The Neumann gap of a polyomino of 18 squares

· A · · · ·
· B C D · ·
E F G H I J
K L M N O ·
· · P Q R ·

With ∂ψ/∂n = 0 on the boundary of these 18 unit squares, the continuum −∇² has λ₁ = 0. Bound λ₂. Does the Payne–Weinberger bound for convex regions survive?

Bounds are rounded outwards (lower ones down, upper ones up). Widths come from the printed bounds.

Let m be the mean of ψ on a square. Over adjacent pairs, Σ(m − m′)² ≤ ∫|∇ψ|², and the variance within the squares is at most ∫|∇ψ|²/π². Adding the variances between and within them gives 1/λ₂ ≤ 1/a + 1/π², where a is the gap of the squares' graph Laplacian.

Dropping BF, DH, KL, LM, MN, NO, PQ and QR leaves a tree. Join every pair of squares by its path. By Cauchy–Schwarz, 18/a is at most the largest total length of the paths through one link.

link | smaller side | sizes | each side's summed distances to it | total length
GH | HIJNOQR | 7, 11 | 11, 19 | 7×11 + 11×11 + 7×19 = 331
HI | IJOR | 4, 14 | 4, 33 | 4×14 + 14×4 + 4×33 = 244
CG | ABCD | 4, 14 | 4, 29 | 4×14 + 14×4 + 4×29 = 228
FG | EFKL | 4, 14 | 4, 29 | 4×14 + 14×4 + 4×29 = 228
IO | OR | 2, 16 | 1, 48 | 2×16 + 16×1 + 2×48 = 144
BC | AB | 2, 16 | 1, 44 | 2×16 + 16×1 + 2×44 = 136
EF | EK | 2, 16 | 1, 44 | 2×16 + 16×1 + 2×44 = 136
HN | NQ | 2, 16 | 1, 38 | 2×16 + 16×1 + 2×38 = 124
GM | MP | 2, 16 | 1, 34 | 2×16 + 16×1 + 2×34 = 116
OR | R | 1, 17 | 0, 64 | 17 + 64 = 81
AB | A | 1, 17 | 0, 60 | 17 + 60 = 77
EK | K | 1, 17 | 0, 60 | 17 + 60 = 77
NQ | Q | 1, 17 | 0, 54 | 17 + 54 = 71
IJ | J | 1, 17 | 0, 50 | 17 + 50 = 67
MP | P | 1, 17 | 0, 50 | 17 + 50 = 67
CD | D | 1, 17 | 0, 46 | 17 + 46 = 63
FL | L | 1, 17 | 0, 46 | 17 + 46 = 63

So a ≥ 18/331 and λ₂ ≥ 0.0540. The full Laplacian has the diagonal (1, 3, 3, 2, 2, 4, 4, 4, 3, 1, 2, 3, 4, 4, 3, 2, 3, 2). With 0.296 taken off it, the pivots are 0.704, 1.28, 1.92, 1.18, 1.70, 1.88, 1.63, 0.969, 1.67, 0.106, −1.29, 15.9, 4.80, 3.40, 1.30, 1.49, 1.64, 0.012. Only K's is negative, so a > 0.296 and λ₂ ≥ 0.287. From above, try a bilinear ψ with these corner values:

  · −21 −21   ·   ·   ·   ·
  · −19 −16  −4   0   ·   ·
−19 −16 −11  −2   7  20  24
−18 −15  −7   3  13  19  24
−18 −14  −1   8  15  18   ·
  ·   ·   7   9  15  18   ·

Summed from A to R, ∫|∇ψ|² = (96 + 196 + 744 + 400 + 60 + 300 + 664 + 724 + 628 + 124 + 76 + 760 + 724 + 516 + 132 + 352 + 256 + 54)/6 = 3403/3, ∫ψ² = (13386 + 8746 + 2820 + 196 + 10434 + 5550 + 982 + 1354 + 8134 + 17092 + 9544 + 3454 + 382 + 3678 + 9570 + 1354 + 5098 + 9828)/36 = 55801/18 and ∫ψ = 3/4. Without its mean, ψ gives λ₂ ≤ 0.366. On triangles of diameter h, Crouzeix–Raviart elements with Liu's correction, and conforming linear ones, give these lower and upper bounds:

h | edges | lower | upper | width/upper | time
1 | 119 | 0.313 | 0.366 | 14% | 7 ms
1/2 | 454 | 0.328 | 0.348 | 5.7% | 20 ms
1/4 | 1772 | 0.3338 | 0.3412 | 2.2% | 40 ms
1/8 | 7000 | 0.3359 | 0.3388 | 0.86% | 0.3 s (also bounding λ₃ to λ₆)

The farthest corners are 4 apart across and 5 in height. For a convex region, Payne and Weinberger would give λ₂ ≥ π²/41 ≥ 0.240. Here it happens to hold, since λ₂ ≥ 0.3359.